A stack of three layers of electrons and holes

Fermions with the Coulomb interaction fill parallel planes, each with density 1/(πr_s²) and a neutralizing background in that plane, with no tunnelling. In Hartree units, we bound the ground-state energy per particle, ε, for d = 1, 3 and 8.

Layer | Height z | Charge | r_s | Flavours | Principal masses
1 | 0 | −1 | 5 | 1 | 2, 4
2 | d | 1 | 6 | 1 | 1, 9
3 | 3d | −1 | 3 | 1 | 1

Bounds on ε are rounded outwards (lower ones down, upper ones up). Gaps and the trial's gain come from the printed numbers.

A layer with ν flavours has kinetic energy at least t = 1/(ν m r_s²), and its Fermi sea has the exchange energy −8/(3π√ν r_s), with m the masses' geometric mean and exchange reduced by the ellipse. From above, each layer is independently a sea, a polarized sea or a crystal (a polarized determinant of Gaussians on a triangular lattice). Let x be its share of the particles.

Layer | Share x | t | Exchange | Best state | Kinetic | Potential
1 | 36/161 | 0.0141 | −0.168 | crystal | 0.0260 | −0.1948
2 | 25/161 | 0.00926 | −0.131 | crystal | 0.0267 | −0.1624
3 | 100/161 | 0.1111 | −0.283 | sea | 0.1111 | −0.2829
So Σxt = 0.0736 and ε ≤ −0.165.

From below (Onsager, Lieb–Narnhofer), smear each charge of layer i, and its background, over a ball of radius Rᵢ, and let zᵢⱼ be the layers' distances. By Newton's theorem that can only lower repulsion, and leaves attraction alone if Rᵢ + Rⱼ ≤ zᵢⱼ. The smeared energy is positive, once the self-energies 3x/(5R) are added. A sheet's potential is −2πn|z|, so unsmearing the backgrounds costs xᵢ⟨|zᵢⱼ + h − h′| − zᵢⱼ⟩/r_s,j² for each ordered pair of layers, h and h′ being heights in their balls. Within a layer that's 18xR/(35r_s²). For hollow shells 3/5 and 18/35 become 1/2 and 2/3.

d = 1 | 1 | 2 | 3
R | 0.58 | 0.42 | 1.58
R/r_s | 0.12 | 0.070 | 0.53
self-energy | 0.2313 | 0.2218 | 0.2359
own background | 0.0027 | 0.0009 | 0.0561
Opposite charges about touch for 1–2 (0.58 + 0.42 ≤ 1) and 2–3 (0.42 + 1.58 ≤ 2). No two layers' balls overlap. So ε ≥ 0.0736 − 0.6890 − 0.0597, which certifies −0.676.

d = 3 | 1 | 2 | 3
R | 1.62 | 1.38 | 3.24
R/r_s | 0.32 | 0.23 | 1.1
self-energy | 0.0828 | 0.0675 | 0.1150
own background | 0.0075 | 0.0031 | 0.1150
Opposite charges about touch for 1–2 (1.62 + 1.38 ≤ 3). No two layers' balls overlap. So ε ≥ 0.0736 − 0.2653 − 0.1256, which certifies −0.318.

d = 8 | 1 | 2 | 3
R | 4 | 4 | 3.2
R/r_s | 0.80 | 0.67 | 1.1
self-energy | 0.0335 | 0.0233 | 0.1165
own background | 0.0184 | 0.0089 | 0.1136
Opposite charges about touch for 1–2 (4 + 4 ≤ 8). No two layers' balls overlap. So ε ≥ 0.0736 − 0.1733 − 0.1409, which certifies −0.241.

ε ≥ | d = 1 | d = 3 | d = 8
equal shells | −0.954 (R = 0.5) | −0.342 (R = 1.5) | −0.258 (R = 3)
unequal shells | −0.578 | −0.305 | −0.249
unequal balls | −0.676 | −0.318 | −0.241
best gap/0.239, the trial's gain over Σxt | 173% | 59% | 32%